SU(2) electrons at fillings 1/5, 3/5 and 4/3 of the n = 2 Landau level, with Rytova–Keldysh screening

Electrons with two degenerate flavours on the infinite plane are confined to the n = 2 Landau level, with ν particles per flux quantum. Lengths are in magnetic lengths ℓ, and energies in e²/ℓ. The sheet is polarizable, with screening length 6. The pair potential is v(r) = ∫₀^∞ exp(−z) dz/√(r² + 36z²), with transform v̂(k) = 2π/(k(1 + 6k)). The level's form factor is F = 1 − x + (1/8)x², with x = k². We bound ε, the least interaction energy per particle less the uniform mean field, over all flavour states, in this projected model.

Bounds are rounded outwards: lower ones and their terms down, and upper ones (the trial states' energies) up. Gaps and percentages come from the printed numbers.

The guiding centres Rⱼ have a structure factor s = ⟨|Σⱼ exp(ik·Rⱼ)|²⟩/N ≥ 0, averaged over angles and without the mean density's peak. Write x = k² and [f] = ∫s f exp(−x/2) dx. A particle has on average aₘ = 2ν − 2(−1)ᵐ + [Lₘ] ≥ 0 partners of relative angular momentum m, with Laguerre's Lₘ(x). Swapping a pair's flavours gives −(−1)ᵐ, so the SU(2) generators' structure factor, also nonnegative, has moments [Lₘ]′ = 3 − (3/2)aₘ for even m and −3 + (1/2)aₘ for odd m. Pairs of holes can't be negative in number either, so aₘ ≥ 12 − 12/ν for odd m and 4 − 4/ν for even m. With U = (1 − x + (1/8)x²)² v̂/(4π), ε = ε₀ + [U]/2, where ε₀ = −½∫U exp(−x/2) dx = −0.120522, rounded down. Since s ≥ 0, any W ≤ U has [W] ≤ [U], and any Y ≥ 0 has [Y] ≥ 0. A certificate is a W whose moment the constraints bound from below. Interval arithmetic proves each inequality for all x > 0.

ν = 1/5.
W = 0.00749L₀ + 0.003275L₂ + 0.002915L₃ + 0.004955L₄ + 0.0022L₅ + 0.00081L₆ + 0.00023L₇ = 0.021875 − 0.052585x + 0.08073x²/2 − 0.068985x³/6 + 0.036155x⁴/24 − 0.01189x⁵/120 + 0.00242x⁶/720 − 0.00023x⁷/5040 ≤ U
Y = 0.00002L₀ + 0.00001L₂ − 0.00001L₃ + 0.00001L₄ = 0.00003 − 0.00003x + 0.00004x²/2 − 0.00003x³/6 + 0.00001x⁴/24 ≥ 0

x | 0.5 | 1.3 | 1.9 | 4.7 | 6.6 | 10.6 | 15
U | 0.03807 | 0.00044 | 0.00788 | 0.01451 | 0.00028 | 0.1478 | 1.063
W | 0.00433 | 0.00042 | 0.00615 | 0.01446 | −0.00185 | 0.1469 | 1.022
Y | 0.00002 | 0.00002 | 0.00002 | 0.00002 | 0.00006 | 0.00126 | 0.00830

So [W] − [Y]′ = 0.02222 − 0.04375ν + 0.00752a₀ + 0.00329a₂ + 0.00292a₃ + 0.00497a₄ + 0.0022a₅ + 0.00081a₆ + 0.00023a₇, and ε ≥ −0.12053 + 0.00673 = −0.11380.

ν = 3/5.
W = 0.002295L₀ + 0.00146L₂ + 0.0022L₄ + 0.00038L₅ = 0.006335 − 0.01362x + 0.01846x²/2 − 0.0126x³/6 + 0.0041x⁴/24 − 0.00038x⁵/120 ≤ U
Y = 0.00001L₀ ≥ 0

x | 0.5 | 1.2 | 2.4 | 4 | 7.3 | 9.6 | 18.4
U | 0.03807 | 0.00002 | 0.01450 | 0.01923 | 0.00140 | 0.07024 | 2.707
W | 0.00158 | −2×10⁻⁷ | 0.00320 | 0.00563 | 0.00133 | 0.06104 | 2.701
Y | 0.00001 | 0.00001 | 0.00001 | 0.00001 | 0.00001 | 0.00001 | 0.00001

So [W] − [Y]′ = 0.01112 − 0.01267ν + 0.00231a₀ + 0.00146a₂ + 0.0022a₄ + 0.00038a₅, and ε ≥ −0.12053 + 0.00175 = −0.11878.

ν = 4/3.
W = 0.00221L₀ + 0.00141L₂ + 0.00211L₄ + 0.00033L₅ = 0.00606 − 0.01291x + 0.01737x²/2 − 0.01174x³/6 + 0.00376x⁴/24 − 0.00033x⁵/120 ≤ U

x | 0.5 | 1.2 | 2.5 | 4 | 7.2 | 9.5 | 19.9
U | 0.03807 | 0.00002 | 0.01558 | 0.01923 | 0.00085 | 0.06437 | 3.780
W | 0.00154 | 0.00001 | 0.00334 | 0.00544 | 0.00083 | 0.05291 | 3.756

So [W] = 0.00136 + 0.00221(a₀ − 1) + 0.00141(a₂ − 1) + 0.00211(a₄ − 1) + 0.00033(a₅ − 3), and ε ≥ −0.120522 + 0.000680 = −0.119842.

Upper bounds come from Hartree–Fock states with full flavours and one partly filled. Uniform occupation f of a flavour gives its particles fε₀.

State | ν = 1/5 | ν = 3/5 | ν = 4/3
uniform occupation | −0.0241 | −0.0723 | −0.10043
stripes | −0.1001 (period 6.6) | −0.1127 (period 6.3) | −0.11707 (period 6.3)
triangular Wigner crystal | −0.1078 | −0.1120 (of holes) | −0.11716
triangular crystal of 2-particle bubbles | −0.1053 | −0.1138 (of holes) | −0.11800
triangular crystal of 3-particle bubbles | −0.0929 | −0.1142 (of holes) | −0.11764
triangular crystal of 4-particle bubbles | – | −0.1125 (of holes) | −0.11626

Optimized lower bounds follow, first from the pair constraints up to a given m, and last with one group of them left out.

Constraints | ν = 1/5 | ν = 3/5 | ν = 4/3 | Time
s ≥ 0 alone | −0.1206 | −0.1206 | −0.12053 | –
m ≤ 1 | −0.1206 | −0.1206 | −0.12053 | 0.2 s
m ≤ 3 | −0.1206 | −0.1206 | −0.12053 | 0.2 s
m ≤ 5 | −0.1148 | −0.1188 | −0.11984 | 0.1 s
m ≤ 7 | −0.1137 | −0.1188 | −0.11984 | 0.2 s
m ≤ 11 | −0.1136 | −0.1188 | −0.11984 | 0.3 s
m ≤ 15 | −0.1136 | −0.1188 | −0.11984 | 0.5 s
m ≤ 19 | −0.1136 | −0.1188 | −0.11984 | 0.6 s
m ≤ 19 without aₘ ≥ 0 | −0.1206 | −0.1206 | −0.11984 | –
m ≤ 19 without the flavour channel | −0.1136 | −0.1188 | −0.11984 | –
m ≤ 19 without hole pairs | – | – | −0.12053 | –

With gaps relative to the best trial energy:
At ν = 1/5, −0.1136 ≤ ε ≤ −0.1078 (5.4%); at maximal polarization, the pair constraints of the one partly filled flavour give no better bound.
At ν = 3/5, −0.11878 ≤ ε ≤ −0.1142 (4.0%); at maximal polarization, the pair constraints of the one partly filled flavour give ε ≥ −0.1184.
At ν = 4/3, −0.11984 ≤ ε ≤ −0.11800 (1.6%); at maximal polarization, the pair constraints of the one partly filled flavour give ε ≥ −0.11946.

The first amplitudes at the relaxations' optima are uncertified, and 0 means under 0.0005.

m | 0 | 1 | 2 | 3 | 4 | 5 | 6 | 7
pseudopotential Vₘ | 0.217 | 0.194 | 0.184 | 0.173 | 0.165 | 0.154 | 0.145 | 0.138
ν = 1/5: aₘ with pair constraints | 0 | 0.19 | 0 | 0 | 0 | 0 | 0 | 0
in the best trial state | 0 | 0.01 | 0 | 0.17 | 0 | 0.71 | 0 | 1.39
ν = 3/5: aₘ with pair constraints | 0 | 2.52 | 0 | 1.44 | 0 | 0 | 2.43 | 3.28
in the best trial state | 0 | 2.36 | 0 | 1.91 | 0 | 2.00 | 0 | 2.33
ν = 4/3: aₘ with pair constraints | 1.00 | 4.37 | 1.00 | 3.98 | 1.00 | 3.00 | 2.78 | 4.00